Glauber dynamics of the hard-core gas on the cubic lattice with a site on every edge

Every site of the cubic lattice with a site on every edge (each corner site has 6 neighbours; each edge site has 2 neighbours) has a particle (●) or none (○). A configuration's weight has a factor 0 per bond with both ends occupied, 3 per particle on corner sites and 1/5 per particle on edge sites. At rate 1 each site is redrawn given the rest. Bound the generator's least nonzero decay rate Δ, for all large periodic systems whose sides are multiples of 6 cells.

All bounds and ranges are rounded outwards (lower limits down, upper ones up). The percentage width comes from the printed bounds.

Dobrushin's bound. A one-site difference between two coupled copies heals at rate 1. It spreads to a neighbour no faster than its influence, the total variation by which it changes that neighbour's law. So Δ ≥ 1 − Σ influence. Throughout, outside neighbours are treated as independent, even if shared or adjacent, which only adds cases. A site's law, as one neighbour (the partner) changes, with one row for each value of its odds:
other neighbours | odds ●:○ without the partner | P(●) if the partner is ●, ○ | influence
corner site:
●●●●● | 0:1 | 0, 0 | 0
○○○○○ | 3:1 | 0, 3/4 | 3/4
edge site:
● | 0:1 | 0, 0 | 0
○ | 1:5 | 0, 1/6 | 1/6
Here weighting corner and edge sites 4:5 multiplies each term by the neighbour's weight over the site's, and 1 − max((15/2)·1/6, (8/5)·3/4) is −1/4, so it fails.

Pairs. Minus the generator is a sum H of projectors hₓ = 1 − (conditional average over site x), which commute unless adjacent, so H² ≥ H + Σ{h,h′} over bonds. Also {h,h′} ≥ −c(th + h′/t) for any t > 0, with c the two sites' maximal correlation given the rest. The largest distinct values:
their odds without each other | joint weights | c²
3:1, 1:5 | [[0,15], [1,5]] | 15²/(15·6·1·20) = 1/8
So c ≤ 0.3536. Then weighting corner and edge sites 7:4 multiplies each term by the neighbour's weight over the site's, and 1 − max((24/7)·0.3536, (7/2)·0.3536) is about −0.24, so it fails.

Clusters. A semidefinite program shares the products in H² among the bonds and the connected sets of k sites, so that each set's Σb{h,h′} + Σah is ≥ 0 for every boundary. Then Δ ≥ 1 − Σa, summed over the sets that contain a site.
k | shapes | boundary cases | Δ ≥ (each a constant) | Δ ≥ (each a depends on the neighbours) | unknowns in the latter | seconds
2 | 1 | 3 | fails (≈ −0.22) | fails (≈ −0.22) | 2 | 0.01
3 | 2 | 11 | 0.133 | 0.133 | 10 | 0.02
4 | 2 | 18 | 0.153 | 0.153 | 16 | 0.04
5 | 4 | 40 | 0.171 | 0.171 | 35 | 0.2
Without the positive products of non-neighbours, k = 5 gives none.

Upper bound. Δ ≤ ⟨H²⟩/⟨H⟩ for any test function. Take Σεₓuₓ, with u = 1, 0 on ●, ○ and ε alternating in sign, of size 3:4 on corner and edge sites. With dₓ = hₓuₓ, the ratio is 1 + 2Σ_bonds Re(ε*ε′)⟨dd′⟩/Σ_sites |ε|²⟨d²⟩. Each average lies between its extremes over all boundary conditions of a surrounding patch:
patch | ⟨d²⟩ corner | ⟨d²⟩ edge | ⟨dd′⟩ | Δ ≤
8 sites (0.01 s) | 0.125 to 0.186 | 0.0102 to 0.0693 | 0.0055 to 0.0298 | 0.842
10 sites (0.02 s) | 0.125 to 0.181 | 0.0102 to 0.0693 | 0.0055 to 0.0298 | 0.841
14 sites (0.03 s) | 0.125 to 0.173 | 0.0106 to 0.033 | 0.0055 to 0.0137 | 0.748
20 sites (0.5 s) | 0.131 to 0.173 | 0.0131 to 0.033 | 0.0059 to 0.013 | 0.730
Per cell, the last is 1 + (−144·0.0059)/(9·0.173 + 48·0.033). So 0.171 ≤ Δ ≤ 0.730, a width of 77% of the upper bound.